Is there a gap in a qutrit chain with the moves 022 ↔ 112 and 102 ↔ 111?

Each site of an infinite chain has the states |0⟩, |1⟩, |2⟩, and H = Σhᵢ, where hᵢ acts on 3 consecutive sites as P₁ + P₂ + 2P₃, with orthogonal projectors on
P₁: |022⟩ − 3|112⟩
P₂: 3|102⟩ − 2|111⟩
P₃: |120⟩
Bound Δ, the infimum of the positive spectrum over all finite defects and domain walls between zero-energy states.

All bounds are rounded outwards (lower ones down, upper ones up). The percentage width comes from the printed bounds.

The moves conserve the count N(1) + 2N(2). Up to period 3, the repeating patterns on which no term acts are 0, 2, 01, 02, 12, 001, 002, 011 and 122.

Upper bounds. H maps a finite defect in such patterns only to other shapes and positions of it, and any positive level among these is at least Δ. A search of thousands of defects for low levels gave these examples:
- …000 222… and …000 11 222… form a closed class, which stays in place. On it 10H = [[1,−3], [−3,9]]. Here there is 1 zero mode, and the next level is 1.
- …000 22 000… and …000 112 000… form a closed class, which stays in place. On it 10H = [[1,−3], [−3,29]]. Here the lowest level is (15 − √205)/10 ≤ 0.06822.
- …000 220 222…, …000 1120 222…, …000 2211 222… and …000 11211 222… form a closed class, which stays in place. On it 10H = [[2,−3,−3,0], [−3,30,0,−3], [−3,0,10,−3], [0,−3,−3,18]]. Here the lowest level is at most 0.06330, a root of 25x³ − 125x² + 150x − 9.

On 4 sites, h₁+h₂ splits the strings on which it acts into connected classes:
0022 0112 (and 6 more with this spectrum): [[1,−3], [−3,9]]/10, eigenvalues 0, 1
0120 (and 4 more with this spectrum): 2
0220 1120: [[1,−3], [−3,29]]/10, characteristic polynomial 5x² − 15x + 1, eigenvalues (15 − √205)/10, (15 + √205)/10
1021 1102 1111: [[9,0,−6], [0,9,−6], [−6,−6,8]]/13, eigenvalues 0, 9/13, 17/13
1022 1112: [[103,−99], [−99,157]]/130, characteristic polynomial 130x² − 260x + 49, eigenvalues 0.211, 1.79

On 5 sites, h₁+h₂+h₃ has these lowest classes:
00220 01120 (and 4 more with this spectrum): [[1,−3], [−3,29]]/10, characteristic polynomial 5x² − 15x + 1, eigenvalues (15 − √205)/10, (15 + √205)/10
01021 01102 01111 (and 2 more with this spectrum): [[9,0,−6], [0,9,−6], [−6,−6,8]]/13, eigenvalues 0, 9/13, 17/13
01022 01112 (and 3 more with this spectrum): [[103,−99], [−99,157]]/130, characteristic polynomial 130x² − 260x + 49, eigenvalues 0.211, 1.79
10202 10211 11021 11102 11111: [[9,0,0,−6,0], [0,9,0,0,−6], [0,0,9,0,−6], [−6,0,0,13,−6], [0,−6,−6,−6,12]]/13, characteristic polynomial x(13x − 9)(13x − 15)(169x² − 364x + 123), eigenvalues 0, (14 − √73)/13, 9/13, 15/13, (14 + √73)/13
10212 11022 11112: [[90,0,−60], [0,103,−99], [−60,−99,197]]/130, characteristic polynomial 1690x³ − 5070x² + 3389x − 441, eigenvalues 0.172, 0.721, 2.11
10220 11120: [[103,−99], [−99,417]]/130, characteristic polynomial 26x² − 104x + 51, eigenvalues (52 − √1378)/26, (52 + √1378)/26
12022 12112: [[21,−3], [−3,9]]/10, characteristic polynomial 5x² − 15x + 9, eigenvalues (15 − 3√5)/10, (15 + 3√5)/10

Lower bounds. Let εₘ be the least nonzero level of m consecutive terms with open ends. Terms more than 2 apart commute, so their products are ≥ 0, and ‖h‖ ≤ 2. Squaring the block and adding its translates, as Knabe did, then gives Δ ≥ (mεₘ − 2² × 2)/(m − 2), which no length below makes positive. More flexibly, a semidefinite program makes Σᵢⱼhᵢhⱼ/(m − |i − j|) − γΣhᵢ/m + Y⊗1 − 1⊗Y ≥ 0 on the block, where Y acts on the excited states of m − 1 terms, within each class of strings that they connect. Over all translates Y cancels and only distant products are missing, so H² ≥ γH and Δ ≥ γ.
m | largest matrix | εₘ ≥ | in the class of | unknowns in Y | γ | seconds
3 | 5 | 0.0682 | 00220 | 21 | fails (≈ −0.36) | 0.03
4 | 8 | 0.0632 | 022022 | 103 | fails (≈ −0.012) | 0.09
5 | 13 | 0.0632 | 0022022 | 439 | 0.0435 | 2
6 | 21 | 0.0632 | 00022022 | 1732 | 0.0544 | 9

What mattered at m = 6. Each version of that inequality is limited by a worst block state (uncertified), whose products at distance 0, 1, … add up to about the best γ, in units of its energy. With Y = 0 it has 24, 31, 30, 13, 1, 1% of its energy on successive terms (averaged over degenerate states), whereas Y forces equal shares.
version | % of its energy in the leading parts of h | products by distance | γ
Y = 0 | P₁: 63, P₃: 37 | 1.366, −1.497, −0.111, 0.047, ≈0, ≈0 | none
no products beyond distance 2 | P₂: 89, P₁: 11 | 1.000, −0.248, −0.811 | none
full | P₁: 66, P₃: 34 | 1.3353, −1.2199, −0.0850, 0.0239, ≈0, ≈0 | 0.0544

So 0.0544 ≤ Δ ≤ 0.06330, a width of 14% of the upper bound.